A waveguide of width 4 with two bulges

x | 0 | 6 | 10 | 12 | 16 | 20 | 22 | 26
ceiling | 4 | 3 | 7 | 7 | 4 | 4 | 1 | −1
floor | 0 | 1 | 2 | 0 | −2 | −4 | −5 | −5

Two hard walls run straight between these heights, and level beyond them. Bound the eigenvalues λₙ of −∇² below the continuum.

Bounds are rounded outwards (lower ones down, upper ones up), and all levels with the potential V are rounded down. Gaps and percentages come from the printed numbers.

The continuum's edge is π²/16 = 0.6168503. A cross-section of width w costs at least V = π²/w², so the lowest level of −f″ + Vf is a lower bound. Trial states f(x) times the local transverse ground state instead see W = V + (π²(a² + ab + b²)/3 + (a − b)²/4)/w², where a and b are the floor's and ceiling's slopes. So every level of −f″ + Wf is an upper bound (Born–Huang).

x | w | a, b | Ww²
0 to 6 | 4 to 2 | 1/6, −1/6 | 109π²/108 + 1/36 = 9.989
6 to 10 | 2 to 5 | 1/4, 1 | 23π²/16 + 9/64 = 14.33
10 to 12 | 5 to 7 | −1, 0 | 4π²/3 + 1/4 = 13.41
12 to 16 | 7 to 6 | −1/2, −3/4 | 67π²/48 + 1/64 = 13.79
16 to 20 | 6 to 8 | −1/2, 0 | 13π²/12 + 1/16 = 10.75
20 to 22 | 8 to 6 | −1/2, −3/2 | 25π²/12 + 1/4 = 20.81
22 to 26 | 6 to 4 | 0, −1/2 | 13π²/12 + 1/16 = 10.75

At the energy edge − κ², the solution that decays on the left starts with f′/f = κ. By Sturm, a level lies lower exactly if f has a node or ends with f′/f < −κ. In unit steps, integrate with each step's least V at κ = 0.62, and with its largest W at κ = 0.51. The integration carries unrounded values.

to x | w there | least V | f′/f | largest W | f′/f
1 | 11/3 | 0.617 | 0.620 | 0.743 | 0.587
2 | 10/3 | 0.734 | 0.686 | 0.899 | 0.699
3 | 3 | 0.888 | 0.784 | 1.110 | 0.836
4 | 8/3 | 1.097 | 0.905 | 1.405 | 0.997
5 | 7/3 | 1.388 | 1.054 | 1.835 | 1.195
6 | 2 | 1.813 | 1.239 | 2.497 | 1.447
7 | 11/4 | 1.305 | 1.059 | 3.582 | 1.785
8 | 7/2 | 0.806 | 0.815 | 1.895 | 1.278
9 | 17/4 | 0.546 | 0.632 | 1.170 | 0.954
10 | 5 | 0.395 | 0.491 | 0.793 | 0.728
11 | 6 | 0.274 | 0.359 | 0.536 | 0.532
12 | 7 | 0.201 | 0.240 | 0.372 | 0.358
13 | 27/4 | 0.201 | 0.168 | 0.303 | 0.222
14 | 13/2 | 0.217 | 0.130 | 0.326 | 0.156
15 | 25/4 | 0.234 | 0.116 | 0.353 | 0.132
16 | 6 | 0.253 | 0.122 | 0.383 | 0.140
17 | 13/2 | 0.234 | 0.110 | 0.299 | 0.071
18 | 7 | 0.201 | 0.071 | 0.255 | −0.033
19 | 15/2 | 0.175 | 0.012 | 0.219 | −0.183
20 | 8 | 0.154 | −0.068 | 0.191 | −0.445
21 | 7 | 0.154 | −0.159 | 0.425 | −0.669
22 | 6 | 0.201 | −0.227 | 0.578 | −1.228
23 | 11/2 | 0.274 | −0.240 | 0.356 | node
24 | 5 | 0.326 | −0.194 | 0.430 | –
25 | 9/2 | 0.395 | −0.048 | 0.531 | –
26 | 4 | 0.487 | 0.196 | 0.672 | –

The first ends above −0.62 with no node, so no level is below 0.2324. The second has a node, so λ₁ ≤ 0.3568. These and finer steps give these levels, where with V only the first is a bound:

step | levels with V | with W
1 | 0.2373, 0.3362, 0.4878 | 0.3469, 0.4960, 0.61268
1/4 | 0.2495, 0.3524, 0.5106 | 0.3285, 0.4673, 0.5890
1/32 | 0.2533, 0.3576, 0.5177 | 0.3235, 0.4598, 0.5814

Cutting off a lead 1.5 widths down with a Robin wall of coefficient κ leaves a tail that costs at least its threshold minus κ². So λₙ is at least the smaller of that and the cut region's n-th level, which finite elements bound by Lehmann–Goerisch. The same functions, with tails that decay at the rate κ, give upper bounds. Binding is the edge minus the upper bound.

n | κ | lower | upper | binding/edge | gap/binding
1 | 0.5519 | 0.312163 | 0.312164 | 49.4% | 0.00033%
2 | 0.4343 | 0.428173 | 0.428175 | 30.6% | 0.0011%
3 | 0.294 | 0.530390 | 0.530392 | 14.0% | 0.0023%

Neumann cuts at x = 0 and 26 leave level 4 at or above 0.6710, so exactly three levels lie below the edge. Of the binding energies of the first three, in steps of 1/32, V gives 119%, 137% and 115%, and W gives 96%, 83% and 41%.